Is there a bond in the 10kπ state of NH⁷⁺?

An electron in ℝ³ has H = −½Δ − 7/r_A − 1/r_B in atomic units, with A and B fixed R apart. In ξ = (r_A+r_B)/R and η = (r_B−r_A)/R, the level that becomes 10k in the united atom, 10kπ, has axial angular momentum m = 1, 2 nodes in ξ and 6 nodes in η. With its energy E(R), does W = E + 7/R have a well, or dip under its limit at infinite R?

Bounds are rounded outwards (lower ones down, upper ones up), with distances after "good to" rounded up. The percentage and the limit on t come from the printed numbers, and are rounded down.

The levels 4pπ, 5dπ, … differ only in η nodes and never cross. At large R the first 6 go to A's n = 4 to 9, so 10kπ ends at −49/200 on A, with n = 10 and parabolic numbers n₁ = 2, n₂ = 6. There W ≈ −0.2450 + 6/R − 60/(7R²) + 150/(49R³) (uncertified), which repels at long range through the charges 1 and 6 of the fragments.

With E = −2p²/R², 2r_Ar_B(H−E) is the sum of X = −∂(ξ²−1)∂ + 1/(ξ²−1) + p²(ξ²−1) − 8Rξ on ξ > 1 and Y = −∂(1−η²)∂ + 1/(1−η²) + p²(1−η²) − 6Rη on |η| < 1. X's third eigenvalue α and Y's seventh β grow with p and cancel at the level, so 10kπ lies above a trial energy exactly when α + β > 0 there. On Laguerre and Legendre series, X and Y are diagonal plus a sum of squares. Dropping the squares beyond a cut gives exact floors under α and β, and zeroing the coefficients beyond it gives ceilings. At R = 27, cuts at N Laguerre and L Legendre terms give:
N | L | W ≥ | W ≤ | above −49/200?
4 | 10 | −0.436 | 0.040 | undecided
4 | 12 | −0.277 | 0.015 | undecided
4 | 14 | −0.146 | −0.007 | yes
5 | 16 | −0.045 | −0.025 | yes
5 | 18 | −0.039 | −0.031 | yes
6 | 20 | −0.033 | −0.032 | yes

By the virial theorem the product RE falls as R grows, with slope −⟨−½Δ⟩. So a floor under E at R keeps W ≥ −49/200 inwards as far as (RE + 7)/(−49/200). From R = 120:
E(120) ≥ −0.254, so RW ≥ 120×(−0.254) + 7 = −23.48, good to 96.
E(96) ≥ −0.257, so RW ≥ 96×(−0.257) + 7 = −17.672, good to 73.
E(73) ≥ −0.261, so RW ≥ 73×(−0.261) + 7 = −12.053, good to 50.
E(50) ≥ −0.269, so RW ≥ 50×(−0.269) + 7 = −6.45, good to 27.
E(27) ≥ −0.292, so RW ≥ 27×(−0.292) + 7 = −0.884, good to 4.
E(4) ≥ −0.325, so RW ≥ 4×(−0.325) + 7 = 5.7, which isn't negative.
These 6 steps (0.2 s) prove W ≥ −49/200 for all R ≤ 120. They exclude neither a well above −49/200 nor one beyond 120. The 6/R alone would allow steps of 6/(49/200) ≈ 24.5; the first is 24, and the shortest but the last 23.

At R = 27, E ≤ −0.2918 lies at least 0.0468 under −49/200, which is at least 18% of the repulsion 7/27. Multiplying both charges by t and dividing R by t multiplies E by t² and the repulsion by t³, so 10kπ would dip under its limit for t < 0.18.